Bazley's bounds for two electrons on a sphere around a magnetic monopole, with truncated Coulomb repulsion

Two electrons on a sphere that is pierced evenly by two flux quanta have H = ½(π₁² + π₂²) + V, with V = 3/(1 + r) along the chord r, for unit radius. The π are kinetic momenta, every Landau level is kept, and there is no Zeeman term. E is the second level with total angular momentum 0, whose states are spatially symmetric.

Bounds are rounded outwards (lower ones down, upper ones up). Gaps come from the printed numbers.

Write the state as f(r) times the free state in the lowest Landau level. On f, H = 1 + K + V, and means ⟨…⟩ have the weight r⁵ on [0, 2]. Here Krᵏ = ¼k(k + 6) rᵏ − k(k + 4) rᵏ⁻², so Kr² = −12 + 4r² and Kr⁴ = −32r² + 10r⁴. ⟨Krᵏ⟩ = 0 and ⟨r⟩ = 12/7 give ⟨r²⟩ = 3, ⟨r³⟩ = 16/3, ⟨r⁴⟩ = 48/5, ⟨r⁵⟩ = 192/11, ⟨r⁶⟩ = 32, ⟨r⁷⟩ = 768/13, ⟨r⁸⟩ = 768/7 and ⟨r⁹⟩ = 1024/5.

K has eigenfunctions f₀ = 1, f₁ = 1 − (1/3)r² and f₂ = 1 − (5/6)r² + (5/32)r⁴, at 0, 4 and 10, and ⟨f₁²⟩ = ⟨1 − (2/3)r² + (1/9)r⁴⟩ = 1 − 2 + 16/15 = 1/15 and ⟨f₂²⟩ = ⟨1 − (5/3)r² + (145/144)r⁴ − (25/96)r⁶ + (25/1024)r⁸⟩ = 1 − 5 + 29/3 − 25/3 + 75/28 = 1/84. If P projects on the first n, Schwarz's inequality gives Bazley's V ≥ P(PV⁻¹P)⁻¹P. K plus this smaller operator is an n × n matrix with all other levels untouched, so its levels are lower bounds. V⁻¹ = (1 + r)/3 needs
⟨f₀|1 + r|f₀⟩ = ⟨1 + r⟩ = 1 + 12/7 = 19/7
⟨f₀|1 + r|f₁⟩ = ⟨1 + r − (1/3)r² − (1/3)r³⟩ = 1 + 12/7 − 1 − 16/9 = −4/63
⟨f₁|1 + r|f₁⟩ = ⟨1 + r − (2/3)r² − (2/3)r³ + (1/9)r⁴ + (1/9)r⁵⟩ = 571/3465
⟨f₀|1 + r|f₂⟩ = ⟨1 + r − (5/6)r² − (5/6)r³ + (5/32)r⁴ + (5/32)r⁵⟩ = −2/693
⟨f₁|1 + r|f₂⟩ = ⟨1 + r − (7/6)r² − (7/6)r³ + (125/288)r⁴ + (125/288)r⁵ − (5/96)r⁶ − (5/96)r⁷⟩ = −82/9009
⟨f₂|1 + r|f₂⟩ = ⟨1 + r − (5/3)r² − (5/3)r³ + (145/144)r⁴ + (145/144)r⁵ − (25/96)r⁶ − (25/96)r⁷ + (25/1024)r⁸ + (25/1024)r⁹⟩ = 1025/36036.
Normalized, V⁻¹ ≈ [[0.9048, −0.08197, −0.008817], [−0.08197, 0.8240, −0.1077], [−0.008817, −0.1077, 0.7964]], which is inverted before rounding.
For n = 2, inverting and adding K gives [[1.115, 0.111], [0.111, 5.225]], with second eigenvalue 3.17 + √(2.055² + 0.111²) ≈ 5.228 < 10, so E − 1 ≥ 5.227.
For n = 3, inverting and adding K gives [[1.1159, 0.1147, 0.0279], [0.1147, 5.2473, 0.1699], [0.0279, 0.1699, 11.2789]], with second eigenvalue 5.246 < 18, so E − 1 ≥ 5.245.

Rayleigh–Ritz in the same functions gives upper bounds. Here are the bounds on E − 1, with gaps relative to V's shift of this level, about 1.25.
n | lower | upper | gap
2 | 5.227 | 5.253 | 2.1%
3 | 5.2456 | 5.2476 | 0.16%
4 | 5.24702 | 5.24734 | 0.026%
8 | 5.2473129 | 5.2473159 | 0.00024%
16 | 5.247315798 | 5.247315817 | 1.5×10⁻⁶%
32 | 5.24731581594 | 5.24731581603 | 7.2×10⁻⁹%
Altogether 6.24731581594 ≤ E ≤ 6.24731581603.